Boundary terms in a cluster bound for the attractive Hubbard model on the triangular lattice at n = 1/2

Spin-½ electrons move on an infinite two-dimensional lattice. The bond vectors, in the lattice basis, are (1,0), (0,1), (1,1). Each site has six bonds.

  H = −Σ_bonds t T_ij + Σ_sites U d_i,

with T_ij = Σ_σ (c†_iσ c_jσ + h.c.), n_i = n_i↑ + n_i↓ and d_i = n_i↑ n_i↓. Here t = 1 and U = −2. There are n = 1/2 electrons per site, and e is the ground-state energy per site.

Take the cluster 00 01 02 11 12, with sites numbered 1 to 5 in that order. Sites are named by position, so 10 is the site at (1,0). Which equalities between the means of equivalent operators raise its lower bound on e most, starting from equal weights?

Bounds are rounded outwards (lower ones down, upper ones up). Gaps and percentages come from the printed numbers.

Averaging a ground state over the lattice's symmetries keeps its energy and gives equivalent terms equal means. So if a cluster operator h has the same total coefficient, for each type of term, as one cell of H − μ Σ n_i, then e − 0.5μ = ⟨h⟩, which is at least the lowest level λ of h over all sectors of particle number and Sᶻ. Each bound has its own best μ, and a cluster's means refer to a mixture of the lowest states of h with the right density. The cluster has the bonds 12 14 23 24 25 35 45. Equal weights give
  h = −(3/7)(T_12 + T_14 + T_23 + T_24 + T_25 + T_35 + T_45) − 0.4(d_1 + d_2 + d_3 + d_4 + d_5) − μ[0.2(n_1 + n_2 + n_3 + n_4 + n_5)],
and e ≥ −2.8143 at μ ≈ −1.98. The largest sector has 100 states. Some of the means that should agree are (uncertified)
  d_1 0.087, d_2 0.116, d_4 0.082;
  T_12 0.780, T_14 0.859, T_24 1.056, T_45 0.752;
  n_1 0.426, n_2 0.639, n_4 0.505.

Upper bounds come from trial states. Uncorrelated sites, filled at random so as to minimize just the on-site terms, have energy −0.5. A Hartree–Fock state with no appreciable local spins and about equal densities on all sites gives e ≤ −1.9552. Separate strips holding 5/6 of the bonds, in matrix-product states of bond dimension 50, give e ≤ −1.7779. A gap is the distance from a lower bound to −1.9552, relative to the energy −0.5 + 1.9552 = 1.4552 gained over the uncorrelated sites.

If operators F and G are equivalent in the lattice, a multiple of F − G may be added to h, and the best one forces ⟨F⟩ = ⟨G⟩. Below, operators are averaged over the permutations generated by (1 3)(4 5). We write X_ij = Σ_σ (c†_iσ c_jσ + h.c.) n_i,−σ, Y_ij = Σ_σ (c†_iσ c_jσ + h.c.)(n_i,−σ − n_j,−σ)² and R_kij = c†_k↑ c†_k↓ (c_i↓ c_j↑ + c_j↓ c_i↑) + h.c. For the five types of operator whose means disagree most, among simple ones on up to three orbitals, imposing just the most violated relation gives
  T_24 − T_45, with mean 0.304: e ≥ −2.7743;
  Y_24 − Y_45, with mean 0.247: e ≥ −2.7891;
  n_2 − n_1, with mean 0.213: e ≥ −2.7871;
  n_4 T_35 − n_1 T_45, with mean 0.180: e ≥ −2.7989;
  n_2 T_14 − n_4 T_12, with mean 0.168: e ≥ −2.7733.
Each step below makes such trials and keeps the best, reoptimizing all coefficients. An arrow is a translation, and ~ another symmetry.
step | F | G | their sites | ⟨F⟩, ⟨G⟩ before | both after | lower bound | its rise as a share of the starting gap
1 | n_2 T_14 | n_4 T_12 | 01 00 11 ~ 11 00 01 | 0.323, 0.155 | 0.215 | −2.7733 | 4.8%
2 | T_24 | T_12 | 01 11 ~ 00 01 | 1.014, 0.754 | 0.908 | −2.7400 | 3.9%
3 | X_21 | X_45 | 01 00 ~ 11 12 | 0.305, 0.183 | 0.245 | −2.7206 | 2.3%
4 | X_12 | X_42 | 00 01 ~ 11 01 | 0.253, 0.205 | 0.220 | −2.7107 | 1.2%
5 | n_2 T_45 | n_1 T_24 | 01 11 12 ~ 00 01 11 | 0.289, 0.217 | 0.233 | −2.7077 | 0.3%
6 | R_412 | R_124 | 11 00 01 ~ 00 01 11 | 0.220, 0.164 | 0.206 | −2.7050 | 0.3%
7 | Y_14 | Y_45 | 00 11 ~ 11 12 | 0.492, 0.399 | 0.446 | −2.7024 | 0.3%
8 | X_43 | X_15 | 11 02 ~ 00 12 | 0.095, 0.060 | 0.109 | −2.6985 | 0.5%
9 | X_14 | X_12 | 00 11 ~ 00 01 | 0.266, 0.217 | 0.225 | −2.6957 | 0.3%

At step 4 the largest mismatch, 0.071 between R_145 and R_125, would have gained 0.0029, against 0.0099 for the one kept. Steps 1, 3, 4, 5, 6, 7, 8 and 9 bring in operators that h did not contain. Rounded to three decimals, the final certificate, at μ = −1.773, adds to h
  0.079(n_2 T_14 − n_4 T_12) + 0.578(T_24 − T_12) + 0.327(X_21 − X_45) + 0.416(X_12 − X_42) + 0.144(n_2 T_45 − n_1 T_24) + 0.045(R_412 − R_124) + 0.047(Y_14 − Y_45) + 0.263(X_43 − X_15) + 0.092(X_14 − X_12).
With 0, 1, 2, … electrons the lowest levels are about 0.00, −0.90, −1.809, −1.809, −1.810, −1.800, −1.763, −1.09, −0.36, 0.84, 1.55. The proved minimum gives e ≥ −1.8101 − 1.773 × 0.5 = −2.6966. A separate certificate, not shown, has less rounded coefficients, and its own minimum over all particle numbers gives −2.6957.

Optimizing the weights of H's terms imposes 7 relations and gives −2.6929. Whole families, with S_i the spin at i, P_ij = c†_i↑ c†_i↓ c_j↓ c_j↑ + h.c. and S_ij = ½ c†_i σ c_j + h.c. (σ being the Pauli matrices), add to that:
family | more relations | lower bound | share of that gap closed
+ X_ij | 7 | −2.6782 | 2.0%
+ R_kij | 8 | −2.6790 | 1.9%
+ S_k·S_ij | 8 | −2.6842 | 1.2%
+ d_k T_ij | 8 | −2.6858 | 1.0%
+ n_i d_j | 7 | −2.6862 | 0.9%
+ n_k T_ij | 8 | −2.6865 | 0.9%
+ n_k S_i·S_j | 8 | −2.6868 | 0.8%
+ d_k S_i·S_j | 8 | −2.6880 | 0.7%
+ S_i·S_j | 3 | −2.6901 | 0.4%
+ d_i d_j | 3 | −2.6901 | 0.4%
+ Y_ij | 3 | −2.6909 | 0.3%
+ P_ij | 3 | −2.6912 | 0.2%
+ the families on up to two orbitals together | 29 | −2.6775 | 2.1%
+ the families on up to three orbitals together | 79 | −2.6756 | 2.3%
The first eight families' largest mismatches at the optimized weights are X_21 0.246 against X_42 0.194; R_245 0.220 against R_124 0.132; S_1·S_25 −0.071 against S_4·S_23 −0.089; d_1 T_24 0.027 against d_2 T_14 0.009; n_2 d_4 0.023 against n_1 d_4 0.011; n_1 T_24 0.252 against n_2 T_14 0.205; n_1 S_2·S_5 −0.011 against n_4 S_2·S_3 −0.020; d_1 S_2·S_5 −0.003 against d_4 S_2·S_3 −0.007.
The families n_i n_j and n_k n_i n_j, with five relations in all, gain next to nothing alone and have no row. The last row took 2 s from a warm start, and the nine chosen relations reach 86% of its gain over their starting point.

The gap 0.7204 of the best bound splits among the terms of H by the difference of their uncertified means:
term | coefficient per site | mean in the bound | in the best trial state | part of the gap
d_i | −2 | 0.0766 | 0.0625 | 0.028
T_ij | −3 | 0.8408 | 0.6101 | 0.692

Result: −2.6756 ≤ e ≤ −1.9552, a gap of 50%. The lower bound comes from adding the families on up to three orbitals together, by a separate certificate that is not shown.